Bounds on LiH₆⁷⁺ (line, R = 1.5 bohr) carried over from other molecules

Two electrons move in the continuum around fixed nuclei: H(1), Li, H(2), H(3), H(4), H(5) and H(6) lie on a line in that order, with spacing R, where R = 1.5. In atomic units Ĥ = h₁ + h₂ + 1/r₁₂, with h = −∇²/2 − 1/r_H(1) − 3/r_Li − 1/r_H(2) − 1/r_H(3) − 1/r_H(4) − 1/r_H(5) − 1/r_H(6). Energies omit the nuclear repulsion, 4·1/1.5 + 2·3/1.5 + 4·1/3 + 3/3 + 3·1/4.5 + 3/4.5 + 2·1/6 + 3/6 + 1/7.5 + 3/7.5 + 1/9 ≈ 11.811. The point group is C∞v, of whose rotations about the z axis only multiples of 45° are used to sort the states. How well do certified results for other charges and sizes bound the energy E of its lowest singlet and triplet, with no new integral?

Bounds are rounded outwards (lower ones down, upper ones up), with L/κ and its weighted sum rounded down and the cost of missing charge up. Percentages come from the printed numbers.

Let another molecule have the certified lower bound L, and fit on some of these centres when enlarged κ times. Scaling gives κT − ΣZ/r + 1/r₁₂ ≥ L/κ with its charges Z, where T is the kinetic energy. From a library of solved molecules of comparable charge and size, a linear program picks some, with weights w that use no more repulsion than Ĥ has (Σw ≤ 1), and leave a share t = 1 − Σwκ ≥ 0 of T. If charges totalling z are missing once w is rounded down, they and tT are bounded like a hydrogenic atom, which costs z²/t for singlets and 5z²/(8t) for triplets. Then E is at least Σ wL/κ less that cost. Each row names a molecule, its charges and the centres that it is put on, and κ is the first two centres' distance here over that in the molecule (rounded up if irrational).

singlets of diatomics | L | κ | Z at H(1) | Z at Li | Z at H(2) | Z at H(3) | Z at H(4) | Z at H(5) | Z at H(6) | L/κ | w
Li₂⁴⁺ (3, 3) on Li, H(2) | −10.670 | 1.5/3 = 0.5 | 0 | 3 | 3 | 0 | 0 | 0 | 0 | −21.340 | 5/42
Li₂⁴⁺ (3, 3) on H(5), H(6) | −10.670 | 1.5/3 = 0.5 | 0 | 0 | 0 | 0 | 0 | 3 | 3 | −21.340 | 1/6
C₂¹⁰⁺ (6, 6) on H(1), Li | −44.857 | 1.5/1.25 = 1.2 | 6 | 6 | 0 | 0 | 0 | 0 | 0 | −37.381 | 1/6
C₂¹⁰⁺ (6, 6) on Li, H(2) | −44.857 | 1.5/1.25 = 1.2 | 0 | 6 | 6 | 0 | 0 | 0 | 0 | −37.381 | 3/28
C₂¹⁰⁺ (6, 6) on H(4), H(5) | −44.857 | 1.5/1.25 = 1.2 | 0 | 0 | 0 | 0 | 6 | 6 | 0 | −37.381 | 1/12
N₂¹²⁺ (7, 7) on Li, H(3) | −57.682 | 3/1.5 = 2 | 0 | 7 | 0 | 7 | 0 | 0 | 0 | −28.841 | 1/7
N₂¹²⁺ (7, 7) on H(4), H(6) | −57.682 | 3/1.5 = 2 | 0 | 0 | 0 | 0 | 7 | 0 | 7 | −28.841 | 1/14
weighted sum |  | 1 | 1 | 3 | 1 | 1 | 1 | 1 | 1 | −25.6278 | 6/7

No charge is missing, so E ≥ −25.6278.

singlets of up to six centres | L | κ | Z at H(1) | Z at Li | Z at H(2) | Z at H(3) | Z at H(4) | Z at H(5) | Z at H(6) | L/κ | w
HeH₅⁵⁺ (2, 1, 1, 1, 1, 1) on Li, H(2), H(3), H(4), H(5), H(6) | −5.451 | 1.5/2 = 0.75 | 0 | 2 | 1 | 1 | 1 | 1 | 1 | −7.268 | 0.489
He₆¹⁰⁺ (2, 2, 2, 2, 2, 2) on Li, H(2), H(3), H(4), H(5), H(6) | −14.572 | 1.5/1.25 = 1.2 | 0 | 2 | 2 | 2 | 2 | 2 | 2 | −12.144 | 0.163
LiH₅⁶⁺ (3, 1, 1, 1, 1, 1) on Li, H(2), H(3), H(4), H(5), H(6) | −10.378 | 1.5/1.5 = 1 | 0 | 3 | 1 | 1 | 1 | 1 | 1 | −10.378 | 0.184
NC¹¹⁺ (7, 6) on Li, H(1) | −56.939 | 1.5/1 = 1.5 | 6 | 7 | 0 | 0 | 0 | 0 | 0 | −37.960 | 0.141
N₂¹²⁺ (7, 7) on H(1), Li | −65.942 | 1.5/0.8 = 1.875 | 7 | 7 | 0 | 0 | 0 | 0 | 0 | −35.170 | 0.021
weighted sum |  | 0.997225 | 0.993 | 2.99 | 0.999 | 0.999 | 0.999 | 0.999 | 0.999 | −13.5341 | 0.998

With z = 0.007 + 0.01 + 0.001 + 0.001 + 0.001 + 0.001 + 0.001 and t = 0.002775, E ≥ −13.5341 − 0.1745 = −13.7086.

singlets of up to seven centres | L | κ | Z at H(1) | Z at Li | Z at H(2) | Z at H(3) | Z at H(4) | Z at H(5) | Z at H(6) | L/κ | w
Li₃He⁹⁺ (3, 3, 2, 3) on H(1), Li, H(3), H(4) | −18.365 | 1.5/1 = 1.5 | 3 | 3 | 0 | 2 | 3 | 0 | 0 | −12.244 | 0.025
HeH₅⁵⁺ (2, 1, 1, 1, 1, 1) on Li, H(2), H(3), H(4), H(5), H(6) | −5.451 | 1.5/2 = 0.75 | 0 | 2 | 1 | 1 | 1 | 1 | 1 | −7.268 | 0.5
He₅H⁹⁺ (2, 2, 2, 1, 2, 2) on Li, H(2), H(3), H(4), H(5), H(6) | −12.810 | 1.5/1.25 = 1.2 | 0 | 2 | 2 | 2 | 1 | 2 | 2 | −10.675 | 0.075
He₅H⁹⁺ (2, 2, 2, 1, 2, 2) on H(6), H(5), H(4), H(3), H(2), Li | −12.810 | 1.5/1.25 = 1.2 | 0 | 2 | 2 | 1 | 2 | 2 | 2 | −10.675 | 0.05
BeH₆⁸⁺ (1, 4, 1, 1, 1, 1, 1) on H(1), Li, H(2), H(3), H(4), H(5), H(6) | −18.038 | 1.5/1.5 = 1 | 1 | 4 | 1 | 1 | 1 | 1 | 1 | −18.038 | 0.25
C₂¹⁰⁺ (6, 6) on H(1), Li | −50.861 | 1.5/0.8 = 1.875 | 6 | 6 | 0 | 0 | 0 | 0 | 0 | −27.126 | 0.025
N₂¹²⁺ (7, 7) on H(1), Li | −65.942 | 1.5/0.8 = 1.875 | 7 | 7 | 0 | 0 | 0 | 0 | 0 | −35.170 | 0.075
weighted sum |  | 1 | 1 | 3 | 1 | 1 | 1 | 1 | 1 | −13.0999 | 1

No charge is missing, so E ≥ −13.0999. From above, the library's best singlet trial function for this shape, that of BeH₆⁸⁺ (1, 4, 1, 1, 1, 1, 1) on H(1), Li, H(2), H(3), H(4), H(5), H(6), with κ = 1, has T ≤ 13.640, 1/r₁₂ ≤ 2.189 and Σ1/r ≥ 1.331 at H(1), 7.369 at Li, 1.342 at H(2), 0.668 at H(3), 0.445 at H(4), 0.333 at H(5) and 0.266 at H(6), so E ≤ 13.640 + (2.189 − 1.331 − 3·7.369 − 1.342 − 0.668 − 0.445 − 0.333 − 0.266) ≤ −10.663.

triplets of diatomics | L | κ | Z at H(1) | Z at Li | Z at H(2) | Z at H(3) | Z at H(4) | Z at H(5) | Z at H(6) | L/κ | w
LiHe³⁺ (3, 2) on Li, H(2) | −7.841 | 1.5/3 = 0.5 | 0 | 3 | 2 | 0 | 0 | 0 | 0 | −15.682 | 0.222
C₂¹⁰⁺ (6, 6) on H(1), Li | −44.837 | 1.5/1.25 = 1.2 | 6 | 6 | 0 | 0 | 0 | 0 | 0 | −37.365 | 0.166
C₂¹⁰⁺ (6, 6) on Li, H(2) | −44.837 | 1.5/1.25 = 1.2 | 0 | 6 | 6 | 0 | 0 | 0 | 0 | −37.365 | 0.092
C₂¹⁰⁺ (6, 6) on H(3), H(4) | −44.837 | 1.5/1.25 = 1.2 | 0 | 0 | 0 | 6 | 6 | 0 | 0 | −37.365 | 0.037
C₂¹⁰⁺ (6, 6) on H(4), H(5) | −44.837 | 1.5/1.25 = 1.2 | 0 | 0 | 0 | 0 | 6 | 6 | 0 | −37.365 | 0.064
C₂¹⁰⁺ (6, 6) on H(5), H(6) | −44.837 | 1.5/1.25 = 1.2 | 0 | 0 | 0 | 0 | 0 | 6 | 6 | −37.365 | 0.101
N₂¹²⁺ (7, 7) on Li, H(3) | −57.681 | 3/1.5 = 2 | 0 | 7 | 0 | 7 | 0 | 0 | 0 | −28.841 | 0.111
N₂¹²⁺ (7, 7) on H(4), H(6) | −57.681 | 3/1.5 = 2 | 0 | 0 | 0 | 0 | 7 | 0 | 7 | −28.841 | 0.055
weighted sum |  | 0.995 | 0.996 | 2.991 | 0.996 | 0.999 | 0.991 | 0.99 | 0.991 | −25.4570 | 0.848

With z = 0.004 + 0.009 + 0.004 + 0.001 + 0.009 + 0.01 + 0.009 and t = 0.005, E ≥ −25.4570 − 0.2645 = −25.7215.

triplets of up to six centres | L | κ | Z at H(1) | Z at Li | Z at H(2) | Z at H(3) | Z at H(4) | Z at H(5) | Z at H(6) | L/κ | w
HeH₅⁵⁺ (2, 1, 1, 1, 1, 1) on Li, H(2), H(3), H(4), H(5), H(6) | −5.424 | 1.5/2 = 0.75 | 0 | 2 | 1 | 1 | 1 | 1 | 1 | −7.232 | 0.59
He₆¹⁰⁺ (2, 2, 2, 2, 2, 2) on Li, H(2), H(3), H(4), H(5), H(6) | −14.403 | 1.5/1.25 = 1.2 | 0 | 2 | 2 | 2 | 2 | 2 | 2 | −12.003 | 0.167
LiH₅⁶⁺ (3, 1, 1, 1, 1, 1) on Li, H(2), H(3), H(4), H(5), H(6) | −9.142 | 1.5/1.5 = 1 | 0 | 3 | 1 | 1 | 1 | 1 | 1 | −9.142 | 0.073
N₂¹²⁺ (7, 7) on H(1), Li | −65.329 | 1.5/0.8 = 1.875 | 7 | 7 | 0 | 0 | 0 | 0 | 0 | −34.843 | 0.08
OB¹¹⁺ (8, 5) on Li, H(1) | −56.676 | 1.5/1 = 1.5 | 5 | 8 | 0 | 0 | 0 | 0 | 0 | −37.784 | 0.087
weighted sum |  | 0.9964 | 0.995 | 2.989 | 0.997 | 0.997 | 0.997 | 0.997 | 0.997 | −13.0134 | 0.997

With z = 0.005 + 0.011 + 0.003 + 0.003 + 0.003 + 0.003 + 0.003 and t = 0.0036, E ≥ −13.0134 − 0.1669 = −13.1803.

triplets of up to seven centres | L | κ | Z at H(1) | Z at Li | Z at H(2) | Z at H(3) | Z at H(4) | Z at H(5) | Z at H(6) | L/κ | w
H₇⁵⁺ (1, 1, 1, 1, 1, 1, 1) on H(1), Li, H(2), H(3), H(4), H(5), H(6) | −4.457 | 1.5/2 = 0.75 | 1 | 1 | 1 | 1 | 1 | 1 | 1 | −5.943 | 0.419
BeH₆⁸⁺ (1, 4, 1, 1, 1, 1, 1) on H(1), Li, H(2), H(3), H(4), H(5), H(6) | −14.154 | 1.5/1.5 = 1 | 1 | 4 | 1 | 1 | 1 | 1 | 1 | −14.154 | 0.58
weighted sum |  | 0.89425 | 0.999 | 2.739 | 0.999 | 0.999 | 0.999 | 0.999 | 0.999 | −10.6995 | 0.999

With z = 0.001 + 0.261 + 0.001 + 0.001 + 0.001 + 0.001 + 0.001 and t = 0.10575, E ≥ −10.6995 − 0.4214 = −11.1209. From above, the library's best triplet trial function for this shape, that of BeH₆⁸⁺ (1, 4, 1, 1, 1, 1, 1) on H(1), Li, H(2), H(3), H(4), H(5), H(6), with κ = 1, has T ≤ 9.356, 1/r₁₂ ≤ 0.655 and Σ1/r ≥ 1.029 at H(1), 4.705 at Li, 1.998 at H(2), 1.038 at H(3), 0.577 at H(4), 0.394 at H(5) and 0.302 at H(6), so E ≤ 9.356 + (0.655 − 1.029 − 3·4.705 − 1.998 − 1.038 − 0.577 − 0.394 − 0.302) ≤ −9.442.

Solving this system directly shows the losses. In brackets is each bound's distance from the direct upper bound, relative to the ionization energy (the ion's ground energy, from a separate trial function, less this level's upper bound: −6.694 + 11.677 = 4.983 for ¹Σ⁺, −6.694 + 10.060 = 3.366 for ³Σ⁺):

spin | direct enclosure | direct, without electron repulsion | carried lower bounds | carried upper bound
singlet | [−11.6771628, −11.6771428] | −13.392 (34%) | −25.6278 (280%), −13.7086 (41%), −13.0999 (29%) | −10.663 (20%)
triplet | [−10.06286, −10.06073] | −10.598 (16%) | −25.7215 (465%), −13.1803 (93%), −11.1209 (31%) | −9.442 (18%)